An infinite checkered ladder of BBi, with a cell of 8.8 bohr and model ions

The chain runs along x with period a = 8.8 bohr, and each cell holds B at (0, 2.2, 0), (1/2, −2.2, 0) and Bi at (0, −2.2, 0), (1/2, 2.2, 0), given as (x/a, y, z) with y and z in bohr. The atoms are clamped model ions, with Z = 3, r_c = 0.9 for B, and Z = 5, r_c = 1.1 for Bi. They repel as point charges, and attract an electron by −Z[erf(2r/r_c + 2) + erf(2r/r_c − 2)]/2r. Electrons, N = 16 per cell, move in all of three-dimensional space with kinetic energy p²/2 and repulsion 1/r (atomic units). Bound the ground-state energy per cell, e, in the limit of long periodic supercells. Then do the same for a second geometry (alternating linear chain), with N = 8. That chain runs along x with period a = 8.3 bohr, and each cell holds B at (0, 0, 0) and Bi at (1/2, 0, 0), given as (x/a, y, z) with y and z in bohr.

Bounds are rounded outwards (lower ones down, upper ones up). Gaps, percentages and bounds on energy differences come from the printed numbers.

From below. Replace the repulsion by erf(r/s)/r with s = 1.8, which is smaller and has a positive Fourier transform. Its energy then lies above its tangent at any reference charge (Onsager). Neutralize each ion by Gaussian clouds ∝ exp(−r²/w²), with the charges B 3 (w = 1.9); Bi 5 (w = 2.1). The electrons become independent, and a cloud of charge q adds q erf(r/√(w² + s²))/r to its ion's potential, which makes it short-ranged:

r | 0.5 | 1 | 2 | 3 | 5
B | 0.65 | −0.64 | −0.42 | −0.11 | −0.0041
Bi | 1.4 | −0.038 | −0.74 | −0.21 | −0.011

The constants per cell are −N/(s√π) = −5.015 for the electrons' self-energy, −11.263 for the clouds', and 1.415 from the leftover repulsions Σqq′ erfc(d/√(w² + w′² + s²))/d between sites at distance d. They come from these pairs, at unrounded d:

pair | d | number per cell | energy
B–Bi | 4.400 | 6 | 1.303
B–B | 6.223 | 2 | 0.019
Bi–Bi | 6.223 | 2 | 0.091
Bi–Bi | 8.800 | 2 | 0.002
others | – | – | 0.0004

Neumann walls can only lower the levels, so cut space at a centred tube of cross-section 16 × 12. Outside it the potential exceeds −0.0048, so nothing there lies below the Fermi level, −0.0607. Each screened ion's potential is negative from the walls on, so adding its mirror images lowers the potential inside and makes it periodic. Those bands are certified with 4521 cosine and plane waves, where a Schur complement for the others costs 0.0017, and on 16 k-points, where concavity in k costs 0.0040. With both allowances they sum to at least −3.940, and the occupied ones, with all but the farthest waves' part of that complement, are:

band | parity | near k = 0 | sampled range | electrons | energy
1 | even in z | −0.518 | −0.518 to −0.464 | 2 | −0.995
2 | even in z | −0.371 | −0.448 to −0.366 | 2 | −0.788
3 | even in z | −0.285 | −0.357 to −0.285 | 2 | −0.659
4 | even in z | −0.253 | −0.302 to −0.202 | 2 | −0.500
5 | even in z | −0.174 | −0.187 to −0.118 | 2 | −0.310
6 | even in z | −0.155 | −0.163 to −0.093 | 2 | −0.261
7 | odd in z | −0.159 | −0.159 to −0.108 | 2 | −0.280
8 | odd in z | −0.063 | −0.095 to −0.060 | 1.75 | −0.123
9 | even in z | −0.080 | −0.080 to 0.021 | 0.25 | −0.020
The energies total −3.936. Concavity, the farthest waves and rounding take off another 0.004.

From above. Take Bloch orbitals that vanish on the walls (3972 waves, periodic parts frozen around each of 6 k-points). Confining the electric field to the tube can only raise its energy (Thomson), which bounds the electrostatics by an Ewald sum over mirror images, whose cores only repel. The freezing damps exchange at separation r by no more than a factor 1 − (r/29)², and what lies beyond is negative and dropped.

trial state | kinetic | ions and Hartree ≤ | exchange ≤ | e ≤ | time
unpolarized | 5.430 | −16.470 | −3.868 | −14.90 | 9 s

The lower bound depends on the clouds as follows, each with its own s. The sums list the three constants in the order above, and gaps are relative to the trial state's exchange energy.

clouds | s | constants + bands | e ≥ | gap to −14.90, over 3.868 | time
points (w = 0) | 2.6 | −3.472 − 14.756 + 0.349 − 3.046 | −20.93 | 156% | 13 s
B 3 (w = 1.9); Bi 5 (w = 2.1) | 1.8 | −5.015 − 11.263 + 1.415 − 3.940 | −18.81 | 101% | 13 s

At fixed clouds, s trades two losses, measured here in the best trial state: the dropped repulsion erfc(r/s)/r, mirror images included, and the energy of the density's fluctuations about its mean.

s | dropped repulsion | fluctuations | constants + bands | e ≥
0.81 | 0.318 | 7.55 | −11.144 − 12.783 + 0.748 − 0.771 | −23.95
1.3 | 0.846 | 3.68 | −6.944 − 12.104 + 1.001 − 1.757 | −19.81
1.8 | 1.66 | 2.11 | −5.015 − 11.263 + 1.415 − 3.940 | −18.81
2.2 | 2.50 | 1.47 | −4.103 − 10.557 + 1.869 − 6.302 | −19.10
2.7 | 3.73 | 0.994 | −3.343 − 9.694 + 2.590 − 9.690 | −20.14

The walls can also be moved in. The spreads are the electrons' uncertified rms y and z.

tube | potential outside ≥ | e ≥ (Neumann) | spread | e ≤ (Dirichlet) | spread
11 × 7 | −0.32 | −20.56 | some at the floor | −14.05 | 2.50, 1.28
14 × 10 | −0.030 | −18.86 | 2.61, 1.59 | −14.83 | 2.63, 1.45
16 × 12 | −0.0048 | −18.81 | 2.58, 1.58 | −14.90 | 2.65, 1.50

So −18.81 ≤ e ≤ −14.90, a gap of 0.244 per electron. Per cell it is 101% of the trial exchange energy and 26% of the upper bound's size. Narrowing the tube to 11 × 7 costs 1.75 below and 0.85 above, and there the proved floor outside, which is not sharp, limits the Fermi level. At s = 1.8 the two losses make up 42.5% and 54.0% of the gap, and the band sum's allowances 0.1%, which leaves 3.4% for the rest.

The second chain. With s = 1.9 and the clouds B 1.7 (w = 1.7) + 1.3 (w = 2.6); Bi 5 (w = 2.1), the pair terms include 0.707 from 2 B–Bi at 4.150, 0.002 from 1 B–B at 8.300 and 0.003 from 1 Bi–Bi at 8.300. In a tube of 12 × 12, the floor outside is −0.0044 and the bands fill to −0.111:

band | parity | near k = 0 | sampled range | electrons | energy
1 | even in y, even in z | −0.493 | −0.493 to −0.426 | 2 | −0.941
2 | even in y, even in z | −0.262 | −0.423 to −0.262 | 2 | −0.679
3 | even in y, even in z | −0.160 | −0.160 to 0.063 | 0.7 | −0.097
4 | even in y, odd in z | −0.149 | −0.149 to −0.104 | 1.65 | −0.223
5 | odd in y, even in z | −0.149 | −0.149 to −0.104 | 1.65 | −0.223
The energies total −2.163. Concavity, the farthest waves and rounding take off another 0.002.

trial state | kinetic | ions and Hartree ≤ | exchange ≤ | e ≤ | time
unpolarized | 2.644 | −8.177 | −1.877 | −7.41 | 2 s

clouds | s | constants + bands | e ≥ | gap to −7.41, over 1.877 | time
points (w = 0) | 2.8 | −1.612 − 6.851 + 0.261 − 2.046 | −10.25 | 151% | 2 s
B 3 (w = 2); Bi 5 (w = 2.1) | 1.9 | −2.376 − 5.491 + 0.657 − 2.069 | −9.28 | 100% | 2 s
B 1.7 (w = 1.7) + 1.3 (w = 2.6); Bi 5 (w = 2.1) | 1.9 | −2.376 − 5.448 + 0.712 − 2.165 | −9.28 | 100% | 2 s

s | dropped repulsion | fluctuations | constants + bands | e ≥
0.85 | 0.163 | 3.57 | −5.310 − 6.232 + 0.436 − 0.494 | −11.60
1.3 | 0.384 | 1.88 | −3.472 − 5.932 + 0.526 − 0.964 | −9.85
1.9 | 0.815 | 0.986 | −2.376 − 5.448 + 0.712 − 2.165 | −9.28
2.4 | 1.27 | 0.642 | −1.881 − 5.026 + 0.919 − 3.453 | −9.45
2.8 | 1.67 | 0.478 | −1.612 − 4.700 + 1.115 − 4.563 | −9.76

tube | potential outside ≥ | e ≥ (Neumann) | spread | e ≤ (Dirichlet) | spread
7 × 7 | −0.19 | −9.70 | 1.56, 1.56 | −6.87 | 1.26, 1.32
10 × 10 | −0.022 | −9.31 | 1.58, 1.58 | −7.36 | 1.51, 1.43
12 × 12 | −0.0044 | −9.28 | 1.54, 1.54 | −7.41 | 1.56, 1.47

So −9.28 ≤ e ≤ −7.41, a gap of 0.234 per electron. Per formula unit (2 in the first cell and 1 in the second), the second energy minus the first lies between −1.83 and 2.00, though the upper bounds alone differ by 0.04.